Two electrons on a sphere, between two solvable couplings

Two electrons on the surface of a sphere in ℝ³ have H = −½(∇₁² + ∇₂²) + V, with V = 1/r along the chord r, for unit radius. For a radius of 1 bohr the energy is E hartree. E is the lowest level of symmetry ³P°, whose states are functions of r times z₁ − z₂.

Bounds are rounded outwards (lower ones down, upper ones up), and λ's fraction of the way between the solvable couplings is rounded down. Relative errors come from the printed numbers.

Write the state as f(r) times the free state with orbital momenta 0 and 1. On f, H = 1 + K + V, and means ⟨…⟩ have the weight r³ on [0, 2]. Here Krᵏ = ¼k(k + 4) rᵏ − k(k + 2) rᵏ⁻². With V = λ/r and ε = E − 1, f = Σcₖrᵏ needs k(k + 2)cₖ = λcₖ₋₁ + [¼(k − 2)(k + 2) − ε]cₖ₋₂, with c₀ = 1.

At λ = 0, f = 1 has ε = 0.

To end at degree 1 the series needs ε = 5/4, and then c₁ = (1/3)λ and c₂ = −5/32 + (1/24)λ². The largest zero of c₂, λ² = 15/4, λ ≈ 1.93649, gives the nodeless ground state f ≈ 1 + 0.6455r.

ε(λ) is concave, being a minimum of linear functions, and λ = 1 lies at least 0.51639 of the way from 0 to 1.93649, so ε ≥ 0.51639 × 5/4 ≥ 0.6454. The two exact states, used as trial states, give the tangents 1 × 0.66667 ≤ 0.6667 and 5/4 − 0.93649 × 0.62833 ≤ 0.6616, whose slopes are their means of 1/r.

At λ = 1 itself, take ε = 0.333, the best from a scan, and stop at degree 1, working with exact coefficients and rounding only for display:
f ≈ 1 + (1/3)r
(K + V − 0.333)f ≈ 0.0003333 + 0.3057r.
Both are positive, so Barta gives ε ≥ 0.333.

⟨Krᵏ⟩ = 0 and ⟨r⟩ = 8/5 give ⟨r²⟩ = 8/3. So Barta's unrounded f has ⟨f²⟩ ≈ 2.3630, mean 0.333 + 0.322172 and variance 0.00178. The second level is 3 at λ = 0, and it rises with λ, so Temple subtracts 0.00178/(3 − 0.655172).

Against the estimate ε ≈ 0.65463142 from 14 powers:
method | ε | relative error
chord | ≥ 0.6454 | 1.4%
series of degree 1 | ≥ 0.333 | 49%
Temple | ≥ 0.65441 | 0.034%
better tangent | ≤ 0.6616 | 1.1%
mean of Barta's f | ≤ 0.65518 | 0.084%
Hence 1.65441 ≤ E ≤ 1.65518.